The hyperfine ground state of an organic radical with 21 nuclei

A spin 1/2, S₁, has H = Σ A S₁·I (model values, MHz) with 2 × ¹H (I = 1/2, A = 8), 4 × ¹H (I = 1/2, A = 5), 9 × ¹H (I = 1/2, A = 4), 2 × ¹⁹F (I = 1/2, A = 2), 3 × ¹H (I = 1/2, A = 1) and 1 × ¹⁴N (I = 1, A = −40). Bound the lowest energy E₀.

Bounds are rounded outwards (lower ones down, upper ones up), term by term in the sums for δ. Errors come from the printed bounds.

E₀ is at least the sum of the minima of H's parts, and for spins a ≤ b a dot product lies between −a(b+1) and ab. Nucleus by nucleus, E₀ ≥ −2×8×(1/2)×(1/2 + 1) − 4×5×(1/2)×(1/2 + 1) − 9×4×(1/2)×(1/2 + 1) − 2×2×(1/2)×(1/2 + 1) − 3×1×(1/2)×(1/2 + 1) − 40×(1/2)×1 = −79.25.

Call the groups' total spins S₂ to S₇. A star of bonds has no sign problem, so by Perron–Frobenius the ground state has each at its largest size, K = 2×1/2 = 1 for S₂, 4×1/2 = 2 for S₃, 9×1/2 = 9/2 for S₄, 2×1/2 = 1 for S₅, 3×1/2 = 3/2 for S₆ and 1 for S₇. Lieb–Mattis gives its total spin, S = |1 + 2 + 9/2 + 1 + 3/2 − 1 − 1/2| = 17/2. The collinear state gives E₀ ≤ −(1/2)×(8×1 + 5×2 + 4×9/2 + 2×1 + 1×3/2 + 40×1) = −39.75, and group by group E₀ ≥ −8×(1/2)×(1 + 1) − 5×(1/2)×(2 + 1) − 4×(1/2)×(9/2 + 1) − 2×(1/2)×(1 + 1) − 1×(1/2)×(3/2 + 1) − 40×(1/2)×1 = −49.75.

Slice the couplings into nested layers, each with one coupling to a sum of spins S(…):
  3 S₁·S₂ ≥ −3×(1/2)×(1 + 1) = −3
  S₁·S(2,3) ≥ −1×(1/2)×(3 + 1) = −2
  2 S₁·S(2,3,4) ≥ −2×(1/2)×(15/2 + 1) = −8.5
  S₁·S(2,3,4,5) ≥ −1×(1/2)×(17/2 + 1) = −4.75
  S₁·S(2…6) ≥ −1×(1/2)×(10 + 1) = −5.5
  −40 S₁·S₇ ≥ −40×(1/2)×1 = −20
So E₀ ≥ −43.75.

The negative couplings give at least −20, and the positive ones can be treated better. For spin 1/2 and A > 0 the ground state has every group up and the central spin down, mixed with single flip-flops. Its energy is −ΣAK/2 − δ, where the secular equation reads δ = Σ A²K/(2ΣAK + 2δ − A). Here 2ΣAK = 79 and A²K = 8²×1 = 64, 5²×2 = 50, 4²×9/2 = 72, 2²×1 = 4, 1²×3/2 = 1.5. The right side falls with δ, so upper and lower bounds alternate, starting from half the largest A:
  δ ≤ 4 gives δ ≥ 64/79 + 50/82 + 72/83 + 4/85 + 1.5/86 ≥ 0.81 + 0.609 + 0.867 + 0.047 + 0.017 = 2.35
  δ ≥ 2.35 gives δ ≤ 64/75.7 + 50/78.7 + 72/79.7 + 4/81.7 + 1.5/82.7 ≤ 0.846 + 0.636 + 0.904 + 0.049 + 0.019 = 2.454
  δ ≤ 2.454 gives δ ≥ 64/75.908 + 50/78.908 + 72/79.908 + 4/81.908 + 1.5/82.908 ≥ 0.8431 + 0.6336 + 0.901 + 0.0488 + 0.018 = 2.4445
  δ ≥ 2.4445 gives δ ≤ 64/75.889 + 50/78.889 + 72/79.889 + 4/81.889 + 1.5/82.889 ≤ 0.8434 + 0.6339 + 0.9013 + 0.0489 + 0.0181 = 2.4456
So E₀ ≥ −20 − (79/4 + 2.4456) = −42.1956.

From above, couple spins of sizes a and b to c (a ⊗ b → c), step by step. In a coupled state Sᵢ acts as gᵢS(X) (projection theorem), with g = 1 at first. Joining X to Y adds the energy G times the product S(X)·S(Y), where G = Σ A gᵢgⱼ over the bonds between them:
  Align S(1,7) to 3/2: g = 1/3 for spin 1/2 and 2/3 for spin 1, inner bonds −40×0.5 = −20.
  Align S(2,3,4) to 15/2: g = 2/15 for spin 1, 4/15 for spin 2 and 3/5 for spin 9/2.
  Align S(5,6) to 5/2: g = 2/5 for spin 1 and 3/5 for spin 3/2.
  S(1,7) with S(2,3,4), 3/2 ⊗ 15/2 → 6: product (42 − 3.75 − 63.75)/2 = −12.75, G = 8×(2/15)×(1/3) + 5×(4/15)×(1/3) + 4×(1/3)×(3/5) = 1.6, energy −20.4; g scales by (3.75 − 12.75)/42 = −3/14 and 17/14.
  S(1,2,3,4,7) with S(5,6), 6 ⊗ 5/2 → 17/2: product (80.75 − 42 − 8.75)/2 = 15, G = 2×(−1/14)×(2/5) + 1×(−1/14)×(3/5) = −0.1, energy −1.5.
So E₀ ≤ −20 − 20.4 − 1.5 = −41.9, with S = 17/2.

Diagonalizing 74 states certifies −42.153 ≤ E₀ ≤ −42.152 MHz. Measured from the upper end, and relative to the 2.402 that it gains below the collinear state, the errors are 1544% for nuclei, 316% for groups, 67% for layers, 1.8% for δ and 10% for the coupled state. At total Sᶻ = 17/2, ⟨Sᶻ⟩ ≈ −0.436 for S₁, 0.946 for S₂, 1.949 for S₃, 4.423 for S₄, 0.995 for S₅, 1.498 for S₆ and −0.875 for S₇.